CO¹³⁺ at a bond length of 2.5, lowest π state: a moment bootstrap for the energy, and which identities to add

An electron moves around two fixed nuclei on the z axis: A, of charge 8, at z = −1.25, and B, of charge 6, at z = 1.25. Its distances are a from A and b from B. E is the lowest level with angular momentum 1 about the z axis. In atomic units, without the constant Coulomb energy between A and B,
  H = −∇²/2 + V, with V = −8/a − 6/b.
A large variational calculation gives E ≈ −10.38109 (computed), and the continuum for this symmetry starts at 0. The task is to prove a lower bound without a basis set.

The configurations are |a − b| ≤ 2.5 ≤ a + b. Let c = (a² + b² − 6.25)/(2ab), the cosine of the angle between the directions to A and B. The lowest state is unique and has no nodes beyond those that its symmetry forces, so it is χ times a function of a and b, where χ = x + iy. As ∇²χ = 0, ∇²(χf) = χΔf, where Δf = ∇²f + 2∇χ·∇f/χ. Then
  |∇a|² = 1, |∇b|² = 1, ∇a·∇b = c, Δa = 4/a, Δb = 4/b.

Let ψ be the lowest state, ⟨X⟩ the mean of X with weight |ψ|², and g = ∇ ln(ψ/χ). For any function f, ⟨f(H − E)⟩ = 0, which after integrating by parts reads
  ⟨f|g|²/2 + f(V − E) − Δf/4⟩ = 0.
For any vector field Y, integrating by parts gives
  ⟨Y·g + div Y/2⟩ = 0,
where div includes the weight |χ|², so that div(h∇v) = ∇h·∇v + hΔv. Here Y and ∇f must stay bounded near the charges, have no jumps, and grow at most like a power, so that no boundary term is left. The bootstrap keeps a few of these identities, forgets that they come from a wave function, and allows any probability distribution of the configuration and of g that satisfies them. The bound is the lowest energy of any allowed distribution. An identity that this distribution already satisfies can't improve it alone. One that it violates may not either, if other distributions tie with it. To prove a bound, add the identities with multipliers, so that f and Y become sums. Completing the square in g gives
  ⟨f(V − E) − Δf/4 + div Y/2 − |Y|²/(2f)⟩ ≤ 0, provided that f ≥ 0.
So if the function in these brackets is nowhere negative with E₀ in place of E, then (E − E₀)⟨f⟩ ≥ 0, and E ≥ E₀. “Proved” means that this was verified rigorously for all configurations by Bernstein subdivision. Proved bounds are rounded down, and the gaps and their percentages come from the bounds and E as printed. Limits are for ε → 0⁺, and a vanishing probability can still add to a mean that is large there. The distributions are rounded, so they meet even the kept identities only to within about 3% of their terms.

Each round scans a list of 17 simple identities for single additions, taking each f with its matching Y. It also looks for groups, by adding all the identities up to some degree and, if they gain, dropping the least useful in turn. It sets aside additions that gain too little, are numerically doubtful, or would bring more than 6 new identities or 17 in all. Of the rest it keeps the one with the largest estimate of ln(old gap/new gap)/(n + 1), even if another has a better bound. Here n is the number of identities added, and the gap is to the computed E. Any other additions shown are picked afterwards, and only if their bounds are worse and don't nearly tie. The tests on the distributions also come afterwards, and play no part in the choice.

Start with (1), (2) and (3):
  (1) f = 1: ⟨|g|²⟩/2 − 8⟨1/a⟩ − 6⟨1/b⟩ − E = 0.
  (2) Y = ∇a: ⟨∇a·g⟩ + 2⟨1/a⟩ = 0.
  (3) Y = ∇b: ⟨∇b·g⟩ + 2⟨1/b⟩ = 0.
With f = 1 and Y = 4∇a + 3∇b, E ≥ −24.5 is proved, which leaves a gap of 14 to the computed E.
The allowed distribution with the lowest energy is about this one (computed), which no wave function has:
  probability 1 at a = 0.5, b = 3 (on the axis, on the side of A), with g = −4∇a − 3∇b
  probability 3.2ε at a = 2.5 + ε, b = ε (at B), with g = −4∇a − 3∇b
  probability 1.5ε at a = ε, b = 2.5 + ε (at A), with g = −4∇a − 3∇b

Round 1. Some of the candidate identities, tested on this distribution with E = −24.5:
  (4) f = a³: ⟨a³|g|²⟩/2 − 9⟨a⟩/2 − 6⟨a³/b⟩ − 8⟨a²⟩ − E⟨a³⟩ = 0.
    Here the left side is 3 − 2 − 300 − 2 + 3 ≈ −298.
  (5) Y = a³∇a: ⟨a³∇a·g⟩ + 7⟨a²⟩/2 = 0.
    Here the left side is −0.875 + 0.875 ≈ 0.000.
  (6) Y = a³∇b: ⟨a³∇b·g⟩ + 2⟨a³/b⟩ + 3⟨a²c⟩/2 = 0.
    Here the left side is −0.9 + 100 + 0.4 ≈ 100.
  (7) f = a: ⟨a|g|²⟩/2 − ⟨1/a⟩ − 8 − 6⟨a/b⟩ − E⟨a⟩ = 0.
    Here the left side is 12.3 − 3.5 − 8.0 − 49.0 + 12.3 ≈ −35.9.
  (8) Y = a∇a: ⟨a∇a·g⟩ + 5/2 = 0.
    Here the left side is −3.50 + 2.50 ≈ −1.00.
  (9) Y = a∇b: ⟨a∇b·g⟩ + 2⟨a/b⟩ + ⟨c⟩/2 = 0.
    Here the left side is −3.5 + 16.3 + 0.5 ≈ 13.3.
  (10) f = b: ⟨b|g|²⟩/2 − ⟨1/b⟩ − 6 − 8⟨b/a⟩ − E⟨b⟩ = 0.
    Here the left side is 73.5 − 3.5 − 6.0 − 78.0 + 73.5 ≈ 59.5.
  (11) Y = b∇a: ⟨b∇a·g⟩ + 2⟨b/a⟩ + ⟨c⟩/2 = 0.
    Here the left side is −21.0 + 19.5 + 0.5 ≈ −1.0.
  (12) Y = b∇b: ⟨b∇b·g⟩ + 5/2 = 0.
    Here the left side is −21.0 + 2.5 ≈ −18.5.
Adding identities to those kept so far would give (computed):
  (4), (5) and (6): E ≥ −10.6
  (7), (8) and (9): E ≥ −11.5
  (10), (11) and (12): E ≥ −11.0
Keep (4), (5) and (6). Leaving one of them out would give, for example (computed):
  (4) and (5) alone: no gain (meaning under about 1% of what is left to gain)
With f = 1 + 0.045a³ and Y = (4.02 − 0.14a³)∇a + (0.123 + 0.32a³)∇b, E ≥ −10.6 is proved, which leaves a gap of 0.22.

Round 2. Some of the candidate identities:
  (13) Y = b²∇b: ⟨b²∇b·g⟩ + 3⟨b⟩ = 0.
Adding identities to those kept so far would give (computed):
  (9) and (10): E ≥ −10.428
  (8): E ≥ −10.574
  (13): E ≥ −10.519
  (7), (8) and (9): E ≥ −10.528
  (12): E ≥ −10.517
Keep (9) and (10). Leaving one of them out would give, for example (computed):
  (9) alone: E ≥ −10.555
  (10) alone: E ≥ −10.577
With f = 1 + 0.092b + 0.0091a³ and Y = (4.93 − 0.163a³)∇a + (−0.085 + 0.6a + 0.132a³)∇b, E ≥ −10.43 is proved, which leaves a gap of 0.049.
The allowed distribution with the lowest energy is about this one (computed), which no wave function has:
  probability 0.51361 at a = 0.85, b = 2.81 (on the side of A), with g = −3.82∇a − 0.4∇b
  probability 0.29 at a = 0.51, b = 1.99 (between A and B, on the side of A), with g = −4.14∇a − 0.2∇b
  probability 0.19 at a = 0.235, b = 2.735 (on the axis, on the side of A), with g = −3.94∇a − 0.046∇b
  probability 0.006 at a = 2.8, b = 0.9 (on the side of B), with g = −1.05∇a − 3.5∇b
  probability 0.0003 at a = 2.53, b = 0.03 (on the axis, on the side of B), with g = −1.99∇a − 3.1∇b
  probability 0.00009 at a = 7, b = 6.5 (on the side of B), with g = 10.8∇a − 10.5∇b

Round 3. Some of the candidate identities, tested on this distribution with E = −10.43:
  (7) as above.
    Here the left side is 5.21 − 1.98 − 8.00 − 1.74 + 6.75 ≈ 0.24.
  (8) as above.
    Here the left side is −2.56 + 2.50 ≈ −0.06.
  (11) as above.
    Here the left side is −10.2 + 10.1 + 0.08 ≈ −0.02.
  (12) as above.
    Here the left side is −3.13 + 2.50 ≈ −0.63.
Adding identities to those kept so far would give (computed):
  (7) and (8): E ≥ −10.425
  (8): no gain
  (8) and (11): E ≥ −10.403
  (12): E ≥ −10.424
  (11): E ≥ −10.410
Keep (8) and (11). With f = 1 + 0.955b + 0.0053a³ and Y = (3.553 − 0.07a + 4b − 0.18a³)∇a + (0.67 + 0.6a + 0.156a³)∇b, E ≥ −10.404 is proved, which leaves a gap of 0.023.
The allowed distribution with the lowest energy is about this one (computed), which no wave function has:
  probability 0.866 at a = 0.59, b = 2.43 (on the side of A), with g = −3.97∇a − 0.32∇b
  probability 0.067 at a = 1.23, b = 3.73 (on the axis, on the side of A), with g = −3.95∇a − 0.37∇b
  probability 0.051 at a = 0.11, b = 2.61 (on the axis, on the side of A), with g = −4∇a − 0.21∇b
  probability 0.016 at a = 2.555, b = 0.523 (on the side of B), with g = −1.55∇a − 3.03∇b

Round 4. Some of the candidate identities, tested on this distribution with E = −10.404:
  (13) as above.
    Here the left side is −7.16 + 7.49 ≈ 0.33.
  (12) as above.
    Here the left side is −2.35 + 2.50 ≈ 0.15.
  (7) as above.
    Here the left side is 5.15 − 1.99 − 8.00 − 1.88 + 6.66 ≈ −0.06.
  (14) Y = b²∇a: ⟨b²∇a·g⟩ + 2⟨b²/a⟩ + ⟨bc⟩ = 0.
    Here the left side is −25.8 + 25.2 + 0.4 ≈ −0.2.
  (15) f = b²: ⟨b²|g|²⟩/2 − 5/2 − 8⟨b²/a⟩ − 6⟨b⟩ − E⟨b²⟩ = 0.
    Here the left side is 52 − 3 − 101 − 15 + 67 ≈ 0.
Adding identities to those kept so far would give (computed):
  (13): no gain
  (13), (14) and (15): E ≥ −10.3978
  (7), (12), (14) and (15): E ≥ −10.3950
  (7): E ≥ −10.4003
Keep (7), (12), (14) and (15). Leaving one of them out would give, for example (computed):
  (7), (12) and (14) alone: E ≥ −10.3977
  (7), (12) and (15) alone: E ≥ −10.3981
With f = 1 − 0.2a + 1.091b − 0.148b² + 0.0146a³ and Y = (2.9923 − 0.85a + 5b − 0.7b² − 0.079a³)∇a + (0.8424 + 0.5a − 0.21b + 0.118a³)∇b, E ≥ −10.3955 is proved, which leaves a gap of 0.014.
One more round was tried, but did not end in a better proved bound.

With 14 identities, the gap is 0.10% of the first one, and 0.14% of the binding energy.